A one-dimensional cluster A₂BC with contact forces

The real line holds two bosons A of mass 1, one particle B of mass 1 and one particle C of mass 4. H = Σpᵢ²/2mᵢ + Σgᵢⱼδ(xᵢ − xⱼ) over six pairs (ħ = 1), where g(AA) = −1, g(AB) = −2, g(AC) = −1 and g(BC) = −1. Is A₂BC stable, and where is the bottom E of its spectrum?

Decimal bounds, including those on the margin of stability, are rounded outwards (lower ones down, upper ones up). Percentages come from the printed bounds.

A pair of reduced mass μ has the cusp exp(−κ|x|), with κ = −μg: κ(AA) = 1 × 1/2 = 1/2, κ(AB) = 2 × 1/2 = 1, κ(AC) = 1 × 4/5 = 4/5 and κ(BC) = 1 × 4/5 = 4/5. So A₂ is bound at −½ × 1/2 × 1 = −1/4, AB is bound at −½ × 1 × 2 = −1, AC is bound at −½ × 4/5 × 1 = −2/5 and BC is bound at −½ × 4/5 × 1 = −2/5.

Hall–Post: the internal kinetic energy is the sum of the pairs' relative ones with weights (mᵢ + mⱼ)/7, and each weight divides that pair's energy. That gives E ≥ −(1/4)/(2/7) − 2 × 1/(2/7) − 2 × (2/5)/(5/7) − (2/5)/(5/7) = −1911/200 = −9.5550.

Barta: E is at least the least Hψ/ψ of any positive ψ. The product ψ of the six cusps cancels every δ, and decays in each gap at the rate a = Σκ of the pairs spanning it. With vᵢ = −∂ᵢ ln ψ/mᵢ, the six orderings up to reflection have
ordering | a | v | Hψ/ψ = −Σ½mv² | probability
AABC | 23/10, 18/5, 12/5 | −23/10, −13/10, 6/5, 3/5 | −529/200 − 169/200 − 18/25 − 18/25 = −493/100 | 0.1618
AACB | 23/10, 18/5, 14/5 | −23/10, −13/10, 1/5, 14/5 | −529/200 − 169/200 − 2/25 − 98/25 = −749/100 | 0.1387
ABAC | 23/10, 31/10, 12/5 | −23/10, −4/5, 7/10, 3/5 | −529/200 − 8/25 − 49/200 − 18/25 = −393/100 | 0.1879
ABCA | 23/10, 31/10, 23/10 | −23/10, −4/5, 1/5, 23/10 | −529/200 − 8/25 − 2/25 − 529/200 = −569/100 | 0.1961
ACAB | 23/10, 31/10, 14/5 | −23/10, −1/5, 3/10, 14/5 | −529/200 − 2/25 − 9/200 − 98/25 = −669/100 | 0.1611
BAAC | 14/5, 31/10, 12/5 | −14/5, −3/10, 7/10, 3/5 | −98/25 − 9/200 − 49/200 − 18/25 = −493/100 | 0.1544
The least value, in AACB, proves E ≥ −749/100 = −7.4900. The probabilities go as 1/Πa, and averaging with their unrounded values gives E ≤ −5.5296.

The v need not be a gradient. Squaring ∂ᵢ + mᵢvᵢ proves E ≥ −max Σ½mv² whenever the separation speeds of two neighbours, before and after their exchange, add up to at least −2g: 2 for AA, 4 for AB, 2 for AC and 2 for BC. The optimum rounds to this, with v reversed and negated in mirror images.
ordering | v | Σ½mv²
AABC | −2.47, −1.47, 0.83, 0.77 | 5.66115
AACB | −2.13, −1.13, 0.24, 2.3 | 5.6671
ABAC | −2.69, −1.08, 0.62, 0.79 | 5.64165
ABCA | −2.46, −0.73, 0.27, 2.1 | 5.64305
ACAB | −1.98, −0.26, 0.37, 2.64 | 5.64865
BAAC | −2.92, −0.53, 0.47, 0.75 | 5.6391
In ABCA, for instance, AB has 1.73 + 2.27 = 4 with BACA, BC has 1 + 1 = 2 with ACBA and CA has 1.83 + 0.17 = 2 with ABAC. Hence E ≥ −5.6671.

For an upper bound, let the rate in a gap depend freely on the two groups that it separates: a = 2.3 for A–ABC, 2.7 for B–A₂C, 2.8 for C–A₂B, 3.6 for A₂–BC and 3.2 for AB–AC.
ordering | probability | v | Σ½mv² | contacts Σga
AABC | 0.1502 | −2.3, −1.3, 0.8, 0.7 | 4.790 | −2.3 − 7.2 − 2.8 = −12.3
AACB | 0.1558 | −2.3, −1.3, 0.225, 2.7 | 7.236 | −2.3 − 3.6 − 2.7 = −8.6
ABAC | 0.1690 | −2.3, −0.9, 0.4, 0.7 | 4.110 | −4.6 − 6.4 − 2.8 = −13.8
ABCA | 0.2057 | −2.3, −0.9, 0.225, 2.3 | 5.796 | −4.6 − 3.2 − 2.3 = −10.1
ACAB | 0.1753 | −2.3, −0.225, 0.5, 2.7 | 6.516 | −2.3 − 3.2 − 5.4 = −10.9
BAAC | 0.1440 | −2.7, −0.5, 0.4, 0.7 | 4.830 | −5.4 − 3.2 − 2.8 = −11.4
The unrounded entries give E ≤ −5.5779, and sums of 3, 8 and 24 such functions, with identical particles told apart and then symmetrized, give −5.5884, −5.6063 and −5.6127 (1.6 s).

Against E ≤ −5.6127, relative gaps are 70% for Hall–Post, 33% for Barta and 0.67% for the unrounded v, whose bound is −5.6503 (20 ms). Uncertified, the optimum's multipliers (and the trial state) give probability 0.212 (0.208) to ABCA, 0.197 (0.186) to ACAB and 0.183 (0.169) to AACB, the trial state's three likeliest orderings, while ⟨δ⟩ is 1.17 (1.18) for AA, 1.44 (1.42) for AB, 1.43 (1.44) for AC and 1.52 (1.50) for BC.

The same bound on the fragments gives thresholds of at least −2.8728 for C + A₂B, at least −2.4020 for A + ABC, at least −1.4035 for B + A₂C, −7/5 for AB + AC and −13/20 for A₂ + BC. So A₂BC is stable, by at least 2.7399, or about 49% of |E|.